Bounds on the magnetization curve of the spin-1 Heisenberg antiferromagnet on the bilayer checkerboard lattice, J = (1, 1/4, 1)

Spins 1 sit on the infinite bilayer checkerboard lattice. Its 2D cell has four sites (A1 to A4), and A2(−1,0) is A2 shifted by (−1,0) cells. Each cell's 14 bonds form three symmetry classes:
class 1, J₁ = 1: A1–A2, A1–A2(−1,0), A1–A2(0,1), A1–A2(−1,1), A3–A4, A3–A4(1,0), A3–A4(0,−1), A3–A4(1,−1) (in a layer, making separate nets)
class 2, J₂ = 1/4: A1–A1(0,1), A2–A2(1,0), A3–A3(1,0), A4–A4(0,1) (in a layer, making chains)
class 3, J₃ = 1: A1–A4, A2–A3 (rungs, making dimers)
H = Σ J Sᵢ·Sⱼ − h Σ Sᶻᵢ counts each bond once, with ħ = 1. Bound the ground-state energy per site e at every h ≥ 0, and the field h* at which all spins become polarized.

Decimal bounds and ranges are rounded outwards (lower ends down, upper ends up). Gaps come from the rounded bounds.

Let c₁, c₂, c₃ be the mean of ⟨S·S⟩ over each class, and m that of ⟨Sᶻ⟩. Then e = 2c₁ + (1/4)c₂ + (1/2)c₃ − hm. A piece with total spin T has Tᶻ ≤ T, so any rising line under its levels, plotted against T, is an operator inequality in Tᶻ. Averaged over the piece's symmetry copies, it holds for these means in any state. S₁, S₂, … are a piece's spins as listed, and a sum of spins shares its letter with its quantum number.

The bond A1–A2 has levels −2, −1, 1 at T = 0, 1, 2, so c₁ ≥ max[−2, 2m − 2, 4m − 3].
The bond A1–A1(0,1) likewise gives c₂ ≥ max[−2, 2m − 2, 4m − 3].
The bond A1–A4 likewise gives c₃ ≥ max[−2, 2m − 2, 4m − 3].
(a) On the tetrahedron {A1, A2, A1(0,−1), A2(−1,0)}, T = S₁+S₂+S₃+S₄ gives S₁·S₂ + S₁·S₃ + S₁·S₄ + S₂·S₃ + S₂·S₄ + S₃·S₄ = (1/2)T(T+1) − 4. Its lowest level for each T is −4, −3, −1, 2, 6 at T = 0, 1, 2, 3, 4, and Tᶻ averages to 4m. So
  4c₁ + 2c₂ ≥ max[−4, 4m − 4, 8m − 5, 12m − 7, 16m − 10].
(b) On the five-arm star {A1, A2, A4, A2(−1,0), A2(0,1), A2(−1,1)}, K = S₂+…+S₆ and T = S₁+K give S₁·K = (1/2)T(T+1) − (1/2)K(K+1) − 1. Its lowest level for each T is −2, −3, −4, −5, −6, −1, 5 at T = 0, 1, 2, 3, 4, 5, 6, and Tᶻ averages to 6m. So
  4c₁ + c₃ ≥ max[−6, 30m − 26, 36m − 31].

Minimizing e under these, with c₁ ≤ 1, c₂ ≤ 1, c₃ ≤ 1 and |m| ≤ 1, gives a broken line:
h | optimal c₁, c₂, c₃ | optimal m | e ≥
0 to 3/4 | −1, 0, −2 | 0 | −3
3/4 to 5/4 | −9/8, 3/4, −3/2 | 1/4 | −45/16 − (1/4)h
5/4 to 5 | −23/20, 1, −7/5 | 3/10 | −11/4 − (3/10)h
5 to 8 | −3/4, 1, −1 | 1/2 | −7/4 − (1/2)h
8 to 10 | 0, 1, 0 | 3/4 | 1/4 − (3/4)h
above 10 | 1, 1, 1 | 1 | 11/4 − h
As e is concave in h, and its slope is at least −1, only the corners need proof, each by a positive combination of the inequalities. For example:
  h = 0: e = (1/8)c₃ + (1/4)(2c₁ + c₂) + (3/8)(4c₁ + c₃) ≥ −1/4 − 1/2 − 9/4 = −3
  h = 5: e = (3/4)(−c₂) + (1/2)(c₃ − 2m) + (2c₁ + c₂ − 4m) ≥ −3/4 − 1 − 5/2 = −17/4
  h = 10: e = (3/2)(c₁ − 4m) + (1/2)(c₃ − 4m) + (1/4)(2c₁ + c₂ − 8m) ≥ −9/2 − 3/2 − 5/4 = −29/4

Trial states give upper bounds. In the cone state the spins have azimuth 0° at A1, 180° at A2, 0° at A3, 180° at A4 in every cell, and one polar angle θ. So e ≤ −(9/4) sin²θ + (11/4) cos²θ − h cos θ, which is least at cos θ = (1/10)h, up to 1.
State 1 has A1 and A3 down and the rest up: c₁ = −1, c₂ = 1, c₃ = −1 and m = 0, so e ≤ −9/4.
State 2 has all spins up: c₁ = 1, c₂ = 1, c₃ = 1 and m = 1, so e ≤ 11/4 − h.

The pieces are added one at a time below. Gaps are relative to 2.250, the size of the trial energy at h = 0. The last column is what the inequalities allow once e is at most the trial energy, before that is rounded.
h | e ≥ from bonds | with (a) | with (b) | e ≤ | gap | m over its saturated value
0 | −5.500 | −3.750 | −3.000 | −2.250 (state 1) | 33% | ≤ 0.40
2 | −5.500 | −3.750 | −3.350 | −2.450 (cone) | 40% | ≤ 0.55
4 | −5.500 | −4.000 | −3.950 | −3.050 (cone) | 40% | 0.01 to 0.68
6 | −5.750 | −4.750 | −4.750 | −4.050 (cone) | 31% | 0.20 to 0.80
8 | −6.750 | −5.750 | −5.750 | −5.450 (cone) | 13% | 0.40 to 0.90

Above h = 10 the lower bound equals the polarized state's energy, so h* ≤ 10. The cone is lower than that state up to h = 10. So h* = 10 exactly.